Lowest level of a polyomino of 16 squares with repulsive and attractive walls

· A B · · ·
· C D E F ·
· G H I J K
L M N O P ·

In the union of these 16 unit squares, a particle has the energy ∫|∇ψ|² + ∮αψ², so that ∂ψ/∂n + αψ = 0 on the boundary. Here α = −1 along the left of L, the right of F and the top of K; and α = 1 on every other wall. Bound the lowest eigenvalue λ, in the continuum, and decide its sign. Where is the coarse lower bound's slack?

Bounds are rounded outwards (lower ones down, upper ones up). Gaps come from the printed numbers.

A constant ψ gives λ ≤ (1×17 − 1×3)/16 = 7/8. Along a straight run of squares, the energy per unit probability is at least the lowest level of an interval with the same length and end coefficients.

direction | runs | length | α at the ends | level ≥
along x | AB | 2 | 1, 1 | 0.740
along x | CDEF | 4 | −1, 1 | −1
along x | GHIJK | 5 | 1, 1 | 0.208
along x | LMNOP | 5 | −1, 1 | −1
along y | ACGM, BDHN | 4 | 1, 1 | 0.289
along y | EIO, FJP | 3 | 1, 1 | 0.434
along y | K | 1 | −1, 1 | −1
along y | L | 1 | 1, 1 | 1.707

No square's two runs are cheaper than K's, so slicing gives λ ≥ −0.792.

From above, try a piecewise bilinear ψ with these corner values:

 ·  1  1  1  ·  ·  ·
 ·  1  3  3  7 17  ·
 ·  2  4  6 10 20 15
 2  2  4  6  8  8  6
 2  1  2  3  4  2  ·

Summed over A to P, ∫|∇ψ|² = (16 + 24 + 30 + 34 + 150 + 654 + 24 + 24 + 64 + 544 + 744 + 4 + 28 + 52 + 88 + 160)/6 = 440 and ∫ψ² = (88 + 156 + 240 + 592 + 1596 + 6888 + 336 + 912 + 2056 + 5008 + 5772 + 112 + 196 + 532 + 1036 + 1168)/36 = 2224/3. The integral of ψ² is 1966/3 where α = −1 and 1270/3 where α = 1. So λ ≤ 39/139 ≤ 0.2806.

Hersch's method gives each shared edge its own number p, and adds p∫ψ² over that edge to the energy on one side and −p∫ψ² on the other, which changes nothing in total. Each square then separates into intervals with these Robin coefficients at their ends (α at walls), and λ is at least the lowest square's level. The table gives each interval's two coefficients and its ground state, with rounded constants and coordinates measured within the square, and adds up the exact levels, each rounded down.

square | x ends: ground state | y ends: ground state | level ≥
A | (1, −0.45): sin(0.291x + 0.28) | (−0.47, 1): sin(0.226(1−y) + 0.22) | 0.084 + 0.050 = 0.134
B | (0.45, 1): cos(1.11x − 0.38) | (−1.05, 1): cosh(1.06(1−y) + 1.8) | 1.242 − 1.118 = 0.124
C | (1, −0.54): sinh(0.263x + 0.27) | (−0.17, 0.47): cos(0.447y + 0.36) | −0.070 + 0.199 = 0.129
D | (0.54, −0.63): cosh(0.666x + 1.1) | (−0.14, 1.05): cos(0.762y + 0.18) | −0.444 + 0.579 = 0.135
E | (0.63, −0.73): cosh(0.761x + 1.2) | (−0.03, 1): cos(0.838y + 0.036) | −0.579 + 0.701 = 0.122
F | (0.73, −1): cosh(1.04x + 0.86) | (0.43, 1): cos(1.11y − 0.37) | −1.092 + 1.223 = 0.131
G | (1, −0.58): sinh(0.375x + 0.39) | (0.11, 0.17): cos(0.522y − 0.21) | −0.141 + 0.272 = 0.131
H | (0.58, −0.55): sinh(0.535x + 1.6) | (0.3, 0.14): cos(0.647y − 0.43) | −0.287 + 0.418 = 0.131
I | (0.55, −0.56): cosh(0.565x + 2.2) | (0.48, 0.03): cos(0.668y − 0.62) | −0.320 + 0.446 = 0.126
J | (0.56, −0.34): sin(0.166x + 0.29) | (0.96, −0.43): sin(0.315y + 0.32) | 0.027 + 0.099 = 0.126
K | (0.34, 1): cos(1.06x − 0.31) | (1, −1): exp(y) | 1.131 − 1.000 = 0.131
L | (−1, −0.21): cosh(1.26(1−x) − 0.17) | (1, 1): cos(1.31y − 0.65) | −1.579 + 1.707 = 0.128
M | (0.21, −0.52): cosh(0.683x + 0.32) | (1, −0.11): cos(0.772y − 0.91) | −0.466 + 0.595 = 0.129
N | (0.52, −0.47): sinh(0.437x + 1.2) | (1, −0.3): sin(0.568y + 0.52) | −0.192 + 0.322 = 0.130
O | (0.47, −0.25): sin(0.309x + 0.58) | (1, −0.48): sin(0.185y + 0.18) | 0.095 + 0.034 = 0.129
P | (0.25, 1): cos(1.02x − 0.24) | (1, −0.96): sinh(0.953y + 1.9) | 1.035 − 0.909 = 0.126

Hence λ ≥ 0.122, set by E. Subdividing tightens this. Each row below uses the optimal p on its grid for the lower bound, and Rayleigh–Ritz with piecewise biquadratic functions for the upper one. The best trial state's kinetic energy is 0.856. Graded parts grow as 1:3:5:… from both ends.

parts per side | numbers p | functions | lower | upper | gap/kinetic energy | time
1 | 22 | 85 | 0.129 | 0.156 | 3.2% | 8 ms
2 equal | 108 | 297 | 0.1437 | 0.1519 | 0.96% | 20 ms
4 graded | 472 | 1105 | 0.1485 | 0.1512 | 0.32% | 40 ms
8 graded | 1968 | 4257 | 0.15036 | 0.15106 | 0.082% | 0.2 s
16 graded | 8032 | 16705 | 0.15086 | 0.15104 | 0.021% | 0.8 s

The attraction is too weak to pull λ below zero, which the printed certificate is the first to prove.

With undivided squares, the best p makes all 16 levels equal, and their Lagrange multipliers act as probabilities. On the best trial state the 16 inequalities have a total slack of 0.15104 − 0.129 ≈ 0.022. The shares, uncertified, are:

square | multiplier | trial probability | slack
F | 29.9% | 29.9% | 17.0%
K | 25.1% | 25.9% | 5.6%
J | 18.2% | 17.7% | 49.3%
I | 6.7% | 6.4% | 4.1%
E | 5.9% | 6.2% | 1.8%
P | 3.6% | 3.5% | 15.3%
O | 2.9% | 2.6% | 0.8%
H | 2.2% | 2.2% | 0.3%
D | 1.6% | 1.7% | 1.2%
N | 1.3% | 1.2% | 0.2%
G | 0.7% | 0.7% | 0.2%
C | 0.5% | 0.5% | 0.1%
B | 0.3% | 0.4% | 3.3%
the other three together | 1.1% | 1.1% | 0.8%